Density-matrix bounds for isoxazole (C₃H₃NO) as the C1–H1 bond stretches, (8e, 8o)

The model geometry is planar Cs, with these bond lengths in Å: C1–C2 1.41; C1–C3 1.36; C2–N 1.30; N–O 1.35; C3–O 1.33; C1–H1 1.07; C2–H2 1.07; C3–H3 1.07. Angles: C3–C1–C2 103°, N–C2–C1 111°, H1–C1–C2 128°, H2–C2–C1 129°, H3–C3–C1 133°. From there C1–H1 is set to r = 0.9, 1.07, 1.3, 1.6, 1.8, 2.1 and 2.7 Å, the pieces moving rigidly. At each point H is the Coulomb Hamiltonian of 8 electrons in the 8 natural orbitals of a ¹A′ CASSCF/6-31G solution, with 14 inner orbitals (13 a′, 1 a″) kept full. This finite model is defined by its integrals in double precision, and its lower bounds say nothing about the continuum.

Orbitals at 1.07 Å (Cs labels; main atomic weights):
1 (a′): σ(C1–H1, C3–H3); H1 1s 27%, C1 2p 27%, C3 2p 15%
2 (a′): σ(C1–H1, C3–H3); H3 1s 28%, C3 2p 24%, H1 1s 15%
3 (a″): π(C–C); C1 2p 44%, C2 2p 31%
4 (a″): π(C2–N, C1–C3); N 2p 46%, C3 2p 26%
5 (a″): π*(C–N, N–O, C–O); N 2p 34%, C3 2p 27%, C2 2p 23%
6 (a″): π*(C–C); C1 2p 42%, C2 2p 28%, C3 2p 23%
7 (a′): σ*(C1–H1, C3–H3); H3 1s 35%, H1 1s 21%, C3 2p 13%
8 (a′): σ*(C1–H1, C3–H3); H1 1s 34%, H3 1s 21%, C1 2p 15%

E(r) is H's lowest singlet eigenvalue, in millihartree (mEh) from −244.458 hartree. The correlation energy will mean its depth below the restricted Hartree–Fock solution of H that is reached from Φ, the closed-shell determinant of these orbitals with most weight in that state. How do the lower bounds hold up along this path, and do MP2 or coupled cluster fall below them?

Energy bounds are rounded outwards (lower ones down, upper ones up), and MP2, CCSD and CCSD(T) energies towards E. The bounds' gaps, and the percentages that follow, come from the printed numbers.

⟨H⟩ is linear in the one- and two-electron density matrices (the moments), so its minimum under conditions that every state obeys is a lower bound, here certified in interval arithmetic. The minimizing moments are called the optimum. With annihilators a, occupations n = a†a and their total N, ⟨B†B⟩ ≥ 0 for any linear combination B of monomials aa (D), a†a† (Q) or a†a (G). For aaa (T1) or a†aa (T2), the three-electron terms cancel in ⟨B†B + BB†⟩ ≥ 0. The moments are spin-invariant, and obey the sum rules ⟨X(N − 8)⟩ = ⟨XS_z⟩ = 0 for X = 1 or a†a.

Full CI gives the trial state Ψ (¹A′), which is numerically exact, so the gaps below are the lower bounds' own slack.
r | natural occupations | weight of Φ | correlation energy | E ≤
0.9 Å | 1.99 1.98 1.94 1.89 0.11 0.06 0.02 0.01 | 0.90 | 91.6 | −64.073
1.07 Å | 1.98 1.98 1.94 1.89 0.11 0.06 0.02 0.02 | 0.90 | 96.4 | −97.227
1.3 Å | 1.98 1.96 1.94 1.89 0.11 0.07 0.04 0.02 | 0.89 | 105 | −76.783
1.6 Å | 1.98 1.94 1.92 1.89 0.11 0.08 0.07 0.02 | 0.87 | 118 | −24.326
1.8 Å | 1.98 1.93 1.89 1.86 0.14 0.11 0.07 0.02 | 0.84 | 131 | 8.127
2.1 Å | 1.98 1.93 1.89 1.74 0.27 0.11 0.07 0.02 | 0.78 | 155 | 45.021
2.7 Å | 1.98 1.93 1.88 1.40 0.60 0.11 0.07 0.02 | 0.63 | 217 | 78.877

Lower bounds, with each gap as a share of the correlation energy:
r | DQ | DQG | DQG+T1 | DQG+T1+T2
0.9 Å | −210.2 (160%) | −73.17 (9.9%) | −65.286 (1.3%) | −64.171 (0.11%)
1.07 Å | −390 (304%) | −106.89 (10%) | −98.563 (1.4%) | −97.354 (0.13%)
1.3 Å | −564 (464%) | −87.24 (10%) | −78.492 (1.6%) | −76.970 (0.18%)
1.6 Å | −635 (518%) | −35.69 (9.6%) | −26.73 (2.0%) | −24.615 (0.24%)
1.8 Å | −640 (495%) | −3.76 (9.1%) | 5.30 (2.2%) | 7.778 (0.27%)
2.1 Å | −621 (430%) | 32.39 (8.1%) | 41.85 (2.0%) | 44.640 (0.25%)
2.7 Å | −572 (300%) | 66.18 (5.9%) | 75.80 (1.4%) | 78.520 (0.16%)
mean seconds | 0.2 | 0.4 | 1 | 7.4

Next is the DQG optimum, uncertified. An eigenvalue is the least value of a condition's mean square over B with coefficients of norm 1 (– if above −10⁻⁵).
r | DQG gap | largest difference from Ψ's occupations | T1 eigenvalue | T2 eigenvalue | gap closed by T1
0.9 Å | 9.097 | 0.0094 | −0.0085 | −0.016 | 87%
1.07 Å | 9.663 | 0.0097 | −0.0086 | −0.016 | 86%
1.3 Å | 10.457 | 0.010 | −0.0088 | −0.017 | 84%
1.6 Å | 11.364 | 0.011 | −0.0094 | −0.019 | 79%
1.8 Å | 11.887 | 0.012 | −0.011 | −0.019 | 76%
2.1 Å | 12.631 | 0.015 | −0.013 | −0.021 | 75%
2.7 Å | 12.697 | 0.016 | −0.019 | −0.028 | 76%

At 1.07 Å, Ψ has the leading weights |22220000⟩ 0.900, |22202000⟩ 0.032, |22111100⟩ 0.027 (digits are occupations of that point's natural orbitals, in order). The DQG optimum violates T1, for example on orbitals 3 [π(C–C)], 4 [π(C2–N, C1–C3)] and 5 [π*(C–N, N–O, C–O)]. Take B₁ = a₅↓a₄↑a₃↑ and B₂ = a₅↑a₄↓a₃↑ (braces are anticommutators).
rounded mean of | Ψ | DQG
{B₁†, B₁} = n₃↑n₄↑n₅↓ + (1−n₃↑)(1−n₄↑)(1−n₅↓) = 1 − n₃↑ − n₄↑ − n₅↓ + n₃↑n₄↑ + n₃↑n₅↓ + n₄↑n₅↓ | 0.004 | 0.002
{B₂†, B₂} = n₃↑n₄↓n₅↑ + (1−n₃↑)(1−n₄↓)(1−n₅↑) | 0.008 | 0.001
{B₁†, B₂} = [n₃↑ + (1−n₃↑)]a†₄↑a†₅↓a₅↑a₄↓ = a†₄↑a†₅↓a₅↑a₄↓ | 0.004 | 0.006
In the last column the cross term's size exceeds the Cauchy–Schwarz limit √(0.002×0.001) = 0.001. For B = B₁ − B₂, ⟨B†B + BB†⟩ = 0.002 + 0.001 − 2×0.006 = −0.009, against 0.004 in Ψ. Alone, this 2×2 block gives E ≥ −106.63, closing 2.7% of the gap.

That optimum also violates T2, for example on orbitals 3 [π(C–C)], 4 [π(C2–N, C1–C3)] and 6 [π*(C–C)]. Take B₁ = a†₃↓a₄↑a₃↑ and B₂ = a†₆↓a₆↑a₄↑.
rounded mean of | Ψ | DQG
{B₁†, B₁} = n₃↑(1−n₃↓)n₄↑ + (1−n₃↑)n₃↓(1−n₄↑) = n₃↓ − n₃↑n₃↓ + n₃↑n₄↑ − n₃↓n₄↑ | 0.0042 | 0.0030
{B₂†, B₂} = n₄↑n₆↑(1−n₆↓) + (1−n₄↑)(1−n₆↑)n₆↓ | 0.0084 | 0.0004
{B₁†, B₂} = −[n₄↑ + (1−n₄↑)]a†₃↑a†₆↓a₆↑a₃↓ = −a†₃↑a†₆↓a₆↑a₃↓ | −0.0042 | −0.0056
In the last column the cross term's size exceeds the Cauchy–Schwarz limit √(0.0030×0.0004) = 0.0011. For B = B₁ + B₂, ⟨B†B + BB†⟩ = 0.0030 + 0.0004 − 2×0.0056 = −0.0078, against 0.0042 in Ψ. Alone, this 2×2 block gives E ≥ −106.64, closing 2.6% of the gap.

At 2.7 Å, where the DQG gap is largest in mEh, Ψ has the leading weights |22220000⟩ 0.627, |22202000⟩ 0.265, |21120110⟩ 0.023. The DQG optimum violates T1, for example on orbitals 2 [π(C–C, C–N)], 3 [π(C2–N, C1–C3)] and 7 [π*(C–C, C–N)]. Take B₁ = a₇↓a₃↑a₂↑ and B₂ = a₇↑a₃↑a₂↓.
rounded mean of | Ψ | DQG
{B₁†, B₁} = n₂↑n₃↑n₇↓ + (1−n₂↑)(1−n₃↑)(1−n₇↓) = 1 − n₂↑ − n₃↑ − n₇↓ + n₂↑n₃↑ + n₂↑n₇↓ + n₃↑n₇↓ | 0.005 | 0.000
{B₂†, B₂} = n₂↓n₃↑n₇↑ + (1−n₂↓)(1−n₃↑)(1−n₇↑) | 0.011 | 0.000
{B₁†, B₂} = [n₃↑ + (1−n₃↑)]a†₂↑a†₇↓a₇↑a₂↓ = a†₂↑a†₇↓a₇↑a₂↓ | 0.006 | 0.008
In the last column B₁ has a mean square of about zero, which by Cauchy–Schwarz leaves no room for such a cross term. For B = B₁ − B₂, ⟨B†B + BB†⟩ = 0.000 + 0.000 − 2×0.008 = −0.016, against 0.004 in Ψ. Alone, this 2×2 block gives E ≥ 66.60, closing 3.3% of the gap.

That optimum also violates T2, for example on orbitals 2 [π(C–C, C–N)], 3 [π(C2–N, C1–C3)], 6 [π*(C–N, N–O, C–O, C–C)] and 7 [π*(C–C, C–N)]. Take B₁ = a†₆↓a₇↑a₃↑ and B₂ = a†₆↓a₆↑a₂↑.
rounded mean of | Ψ | DQG
{B₁†, B₁} = n₃↑(1−n₆↓)n₇↑ + (1−n₃↑)n₆↓(1−n₇↑) = n₆↓ − n₃↑n₆↓ + n₃↑n₇↑ − n₆↓n₇↑ | 0.0442 | 0.0428
{B₂†, B₂} = n₂↑n₆↑(1−n₆↓) + (1−n₂↑)(1−n₆↑)n₆↓ | 0.0132 | 0.0024
{B₁†, B₂} = [(1−n₆↓) + n₆↓]a†₃↑a†₇↑a₆↑a₂↑ = a†₃↑a†₇↑a₆↑a₂↑ | 0.0187 | 0.0163
In the last column the cross term's size exceeds the Cauchy–Schwarz limit √(0.0428×0.0024) = 0.0101. For B = B₁ − 2B₂, ⟨B†B + BB†⟩ = 0.0428 + 4×0.0024 − 4×0.0163 = −0.0128, against 0.0222 in Ψ. Alone, this 2×2 block gives E ≥ 66.23, closing 0.4% of the gap.

MP2, CCSD (iterated from the CISD amplitudes) and CCSD(T) are floating-point values for the same H, on the restricted Hartree–Fock solution that Φ relaxes to. A value below a lower bound is marked with the first rung that shows it. A ? means that the printed bounds do not decide. Unmarked values lie above E.
r | HOMO–LUMO gap (hartree) | MP2 | CCSD | CCSD(T)
0.9 Å | 0.56 | −28.4 | −63.74 | −64.019
1.07 Å | 0.56 | −59.8 | −96.86 | −97.164
1.3 Å | 0.56 | −35.9 | −76.38 | −76.701
1.6 Å | 0.56 | 23.3 | −23.86 | −24.218
1.8 Å | 0.52 | 62.1 | 8.62 | 8.237
2.1 Å | 0.43 | 111.7 | 45.49 | 45.065
2.7 Å | 0.31 | 173.0 | 78.873 ? | 78.38 < DQG+T1+T2
CCSD(T) is below this H's exact energy at 2.7 Å, by at least 78.520 − 78.38 = 0.14 mEh (0.065% of the correlation energy).

One point's lower bound and another's upper bound enclose E(2.7 Å) − E(1.07 Å), which the trial energies put at 176.104.
conditions | at least | at most | width over that
DQG | 66.18 − (−97.227) = 163.407 | 78.877 − (−106.89) = 185.767 | 13%
DQG+T1 | 75.80 − (−97.227) = 173.027 | 78.877 − (−98.563) = 177.44 | 2.5%
DQG+T1+T2 | 78.520 − (−97.227) = 175.747 | 78.877 − (−97.354) = 176.231 | 0.27%
DQG proves that 1.07 Å is the lowest of these points in this orbital space, whereas DQ cannot rule out 0.9 Å, 1.3 Å, 1.6 Å, 1.8 Å, 2.1 Å or 2.7 Å.